Sums of squares for the gap of a 4-state chain with a matrix-product ground state

On an infinite chain with the states |0⟩, |1⟩, |2⟩, |3⟩, Ω has amplitudes ⋯A(s₁)A(s₂)⋯, where
A(0) = [[0,0], [0,3]]
A(1) = [[1,0], [−1,1]]
A(2) = [[0,2], [1,0]]
A(3) = [[2,−1], [3,1]]
In H = Σhᵢ, each h projects 2 adjacent sites on the kernel of their density matrix in Ω. Bound the bulk gap Δ.

All bounds are rounded outwards (lower ones down, upper ones up). The percentage width comes from the printed bounds, as does the percentage after “at least”, which is rounded down.

The entries of A(s₁)A(s₂) give the 2-site states that occur in Ω:
(1,1): |11⟩ + 2|13⟩ − 2|21⟩ + 2|22⟩ + 6|23⟩ + 3|31⟩ − |32⟩ + |33⟩
(1,2): 2|12⟩ − |13⟩ + 6|20⟩ + 2|21⟩ + 2|23⟩ − 3|30⟩ − |31⟩ + 4|32⟩ − 3|33⟩
(2,1): −3|01⟩ + 3|02⟩ + 9|03⟩ − 2|11⟩ + |12⟩ + |13⟩ + |21⟩ + 2|23⟩ + 2|31⟩ + |32⟩ + 9|33⟩
(2,2): 9|00⟩ + 3|01⟩ + 3|03⟩ + 3|10⟩ + |11⟩ − 2|12⟩ + 2|13⟩ + 2|22⟩ − |23⟩ + 3|30⟩ + |31⟩ + 6|32⟩ − 2|33⟩
They span 4 of 16 dimensions. Products of length 1 span all 2×2 matrices and 2 sites have exactly 4 zero-energy states. So on any longer stretch those differ only by their end indices, and Ω is the infinite chain's only one. The range of h is the orthogonal complement, spanned by these vectors:
|01⟩ + |02⟩ − |10⟩
|00⟩ − |11⟩ + |20⟩ − |21⟩ − |22⟩ − |32⟩
|01⟩ − |11⟩ − |12⟩ − |22⟩ − |30⟩ + |31⟩
|01⟩ + |12⟩ + |13⟩ − |20⟩ + |21⟩ − |30⟩
|02⟩ + |10⟩ − |12⟩ − |13⟩ − |21⟩ − |30⟩
|00⟩ − 2|01⟩ + |02⟩ − |03⟩
|00⟩ − |10⟩ − |20⟩ − 2|30⟩
|01⟩ + |10⟩ − |11⟩ + |12⟩ − |13⟩ − |21⟩ − |22⟩ + |31⟩
|00⟩ − |03⟩ − |10⟩ − |13⟩ + |21⟩ + |23⟩ + |30⟩ − |31⟩ + |33⟩
|03⟩ + |10⟩ − |11⟩ − |13⟩ + |23⟩ + |30⟩ − |31⟩ − |32⟩ − |33⟩
|03⟩ + |11⟩ + |12⟩ − |13⟩ + |21⟩ + |30⟩ + |31⟩ − |32⟩ − |33⟩
|00⟩ + |02⟩ − |03⟩ + |20⟩ + 2|22⟩ − |23⟩ − |30⟩ − |32⟩ + |33⟩

The transfer map E(X) = ΣA(s)XA(s)ᵀ is [[5,−2,−2,5], [5,3,−1,−1], [5,−1,3,−1], [11,2,2,11]] on X₁₁,X₁₂,X₂₁,X₂₂. From (x − 4)(x − 16)(x² − 2x + 24) = 0 its top eigenvalue is λ = 16, with left eigenvector L = diag(1, 1) and right R = [[37,7], [7,87]]. The next in modulus is 4.90e^(±0.43πi), so the correlation length is 0.845.

One site has density matrix [[783,240,21,324], [240,147,−16,57], [21,−16,385,−28], [324,57,−28,669]]/1984. A single mode Σₓe^(ikx)(Oₓ − ⟨O⟩)Ω is orthogonal to Ω, so Δ is at most its energy f/S, where f and S are the Fourier sums over all x of ⟨O₀†HOₓ⟩ and of the connected Cₓ = ⟨O₀†Oₓ⟩. Cₓ and S come from unrounded values. The 9 best distinct bounds from the |s⟩⟨t|, with k the best multiple of π/2 or π/3 for each O:
O | ⟨O⟩ | C₀, C₁, C₂ | f | k | S | Δ ≤
|0⟩⟨0| | 0.395 | 0.239, 0.0662, −0.00313 | 0.321 + 0.124 cos k | π/3 | 0.323 | 1.19
|0⟩⟨1| | 15/124 | 0.0595, 0.00805, 0.00275 | 0.0874 + 0.00745 cos k | 0 | 0.0800 | 1.19
|0⟩⟨2| | 21/1984 | 0.194, −0.000112, −0.00332 | 0.257 − 0.0447 cos k | π/3 | 0.205 | 1.15
|2⟩⟨0| | 21/1984 | 0.395, −0.000112, −0.00332 | 0.480 − 0.0901 cos k | 0 | 0.379 | 1.03
|2⟩⟨1| | −1/124 | 0.0740, 0.0107, 0.00311 | 0.1060 + 0.01067 cos k | 0 | 0.1005 | 1.17
|3⟩⟨0| | 81/496 | 0.368, 0.00395, −0.0101 | 0.4103 − 0.08525 cos k | 0 | 0.3650 | 0.891
|3⟩⟨1| | 57/1984 | 0.0733, 0.0167, 0.00539 | 0.07928 + 0.01016 cos k | 0 | 0.1216 | 0.736
|3⟩⟨2| | −7/496 | 0.194, 0.00790, −0.00919 | 0.232 − 0.00643 cos k | π/3 | 0.212 | 1.08
|3⟩⟨3| | 0.337 | 0.223, 0.00824, −0.00693 | 0.2964 − 0.007200 cos k | π/3 | 0.2417 | 1.22
Optimizing a plane wave of one tensor B that replaces the A's on 1, 2, 3, 4 sites (12, 48, 192, 768 parameters, 3 s) gives Δ ≤ 0.398, 0.393, 0.392, 0.392 at k = 5π/12.

Lower bounds. Let εₘ be the least nonzero level of m consecutive terms with open ends. Terms more than 1 apart commute, so their products are ≥ 0, and ‖h‖ ≤ 1. Squaring the block and adding its translates, as Knabe did, then gives Δ ≥ (mεₘ − 1)/(m − 1). Gosset and Mozgunov's weights j(m + 1 − j) on the terms give (25/18)(ε₃ − 3/10) at m = 3. More flexibly, a semidefinite program makes Σᵢⱼhᵢhⱼ/(m − |i − j|) − γΣhᵢ/m + Y⊗1 − 1⊗Y ≥ 0 on the block, where Y acts on the excited states of m − 1 terms, within each class of strings that they connect. Over all translates Y cancels and only distant products are missing, so H² ≥ γH and Δ ≥ γ.
m | largest matrix | εₘ ≥ | Knabe | Gosset–Mozgunov | unknowns in Y | γ | seconds
2 | 64 | 0.5006 | 0.0012 | 0.0012 | 78 | 0.304 | 0.04
3 | 256 | 0.4454 | 0.1681 | 0.201 | 1830 | 0.378 | 4

What mattered at m = 3. Each version of that inequality is limited by a worst block state (uncertified), whose products at distance 0, 1, … add up to about the best γ, in units of its energy. With Y = 0 it has 25, 50, 25% of its energy on successive terms, whereas Y forces equal shares.
version | products by distance | γ
Y = 0 | 1.000, −0.833, 0.006 | 0.173
no products beyond distance 1 | 1.000, −0.679 | 0.321
full | 1.000, −0.638, 0.016 | 0.378

So 0.378 ≤ Δ ≤ 0.392, a width of 3.6% of the upper bound. The level ε₃ exceeds Δ by at least 13%. A ring of 7 sites has gap 0.430 (uncertified), but these bounds are for the infinite chain.